Bose–Hubbard model on the hexagonal diamond lattice at filling 2

Each site of the infinite hexagonal diamond lattice (puckered honeycomb layers, joined by axial bonds) holds any number of bosons, n = b†b. A site has 3 layer bonds and 1 axial bond.
H = −Σ_layer K_ij − 3 Σ_axial K_ij + Σ u_i, with K_ij = b_i†b_j + h.c. and u = 5n(n − 1).
Bound e, the lowest energy per site at mean density ⟨n⟩ = 2.

Bounds and percentage ranges are rounded outwards (lower ends down, upper ends up). Gaps and other percentages come from the printed numbers.

Anderson's bound writes H as a sum of overlapping cluster Hamiltonians h, each at least its lowest level. A chemical potential handles the density: replacing u by v = u − 8n shifts e by −16. Each h conserves N = Σ n, so small N can be diagonalized (levels at or near the minimum are rounded down, to certified floors). For the tail of large N, h is bounded by a sum of one-site floors, since ±K_ij ≤ n_i + n_j.
A layer bond has h = −K₁₂ + (1/6)(v₁ + v₂). On |2, 2⟩, |3, 1⟩, |4, 0⟩ (symmetrized) it is [−2, −2√3, 0; −2√3, −1/3, −2; 0, −2, 14/3]. For N = 0…5 the lowest levels are 0, −2.333, −4, −4.846, −4.8958, −4.126. For whole n the floor is (5/6)n² − (19/6)n ≥ n − 5 on each end, so h ≥ N − 10, which is at least −4 from N = 6 on.
An axial bond has 3 times the h of a layer bond.
So e ≥ 16 + 3/2 × (−4.8958) + 1/2 × (−14.6874) ≥ 1.312.

For the star of bonds around a site, let h be 0.59u − 6.57n at the centre, plus the mean of 0.19u − 1.44n − 1.5K over its 3 layer neighbours, plus 0.22u − 2.05n − 1.5K for its axial neighbour. For N = 0…12 the lowest levels are 0, −7.126, −10.771, −13.101, −14.526, −15.593, −16.419, −17.03, −17.43, −17.6263, −17.623, −17.423, −17.026, and none is below −16.437 from there to N = 17. For whole n the floor is 2.95n² − 12.52n ≥ n − 15.24 on the centre, (19/60)n² − (389/300)n ≥ n − 4.12 on each of 3 tips and 1.1n² − 4.65n ≥ n − 7.05 on one tip, so h ≥ N − 34.65, which is at least −16.65 from N = 18 on. The stars add up to H with u replaced by u − 10.06n, so e ≥ 20.12 − 17.6263 ≥ 2.493.

Trial states bound e from above. The best Gutzwiller product of one-site states that was found has probabilities P(0), P(1), … ≈ 0.019, 0.247, 0.485, 0.216, 0.031, 0.002, <0.001, … with |⟨b⟩| = 1.30. From its unrounded amplitudes, on-site energy 13.398 and hopping −10.1419 give e ≤ 3.257. Products of clusters of 2 sites, holding all the axial bonds, give 3.042. Those of 4 sites, holding 1/6 of the layer bonds and all the axial bonds, give 3.027.

In the table, a cluster's bonds first have equal weights within a class, each with its share of its ends. Then each u, n and bond gets its own weight. The chemical potential is optimized for every entry. Sectors up to the listed N are certified one by one, on symmetric states, which hold the lowest level by Perron–Frobenius. Gaps from the reweighted bounds to 3.027 are relative to T = 10.2, the size of the hopping energy in the cluster product.
clusters | sites | N ≤ | states in the largest sector | e ≥ (equal) | e ≥ (reweighted) | gap | seconds
bonds | 2, 2 | 24 | 13 | 1.312 | 1.312 | 17% | 0.2
stars | 5 | 19 | 1914 | 2.474 | 2.497 | 5.2% | 1
hexagons | 6, 6 | 18 | 8536 | 2.334 | 2.442 | 5.7% | 2

Once averaged over the lattice's symmetries, a state has the same ⟨n⟩, ⟨u⟩ and ⟨K⟩ throughout each class, and reweighting exploits that. The optimum of the equally weighted stars has these uncertified averages:
part | averages | its best share of the class's u or K
α: 1 site of degree 4 | ⟨n⟩ = 2.00, ⟨u⟩ = 13.14 | 0.59
β: 3 sites of degree 1 | ⟨n⟩ = 2.00, ⟨u⟩ = 12.63 | 0.19
γ: 1 site of degree 1 | ⟨n⟩ = 2.01, ⟨u⟩ = 13.03 | 0.22
3 layer bonds α–β | ⟨K⟩ = 3.40 | 1.00
1 axial bond α–γ | ⟨K⟩ = 3.61 | 1.00
After reweighting, ⟨u⟩ = 13.00 on sites, ⟨K⟩ = 3.42 on layer bonds and ⟨K⟩ = 3.58 on axial bonds. Leaving the weights of n or of u unoptimized gives 2.481 or 2.474. With all weights free, also making equivalent sites agree on every P(n) up to n = 5 adds nothing visible. At the reweighted optimum (2.497) the 5-site cluster has N = 10, and P(n) ≈ 0.014, 0.232, 0.517, 0.213, 0.023, 0.001, <0.001, … on a site of degree 4, against 0.017, 0.242, 0.496, 0.216, 0.028, 0.001, <0.001, … in the cluster product. Thus 2.497 ≤ e ≤ 3.027, and the Gutzwiller bound is too high by 2.2% to 7.5% of T.

With the hopping scaled by s, using reweighted stars:
s | e ≥ | Gutzwiller e ≤ | its largest |⟨b⟩|
1/4 | 9.367 | 9.770 | 0.89
1/2 | 7.454 | 7.993 | 1.19
3/4 | 5.065 | 5.725 | 1.26
5/4 | −0.172 | 0.671 | 1.32
3/2 | −2.905 | −1.992 | 1.34
2 | −8.500 | −7.473 | 1.36
As e is concave in s, the true hopping energy at s = 1 is at least (−8.5 − 3.027)/1 = −11.527 and at most (3.027 − 7.454)/0.5 = −8.854.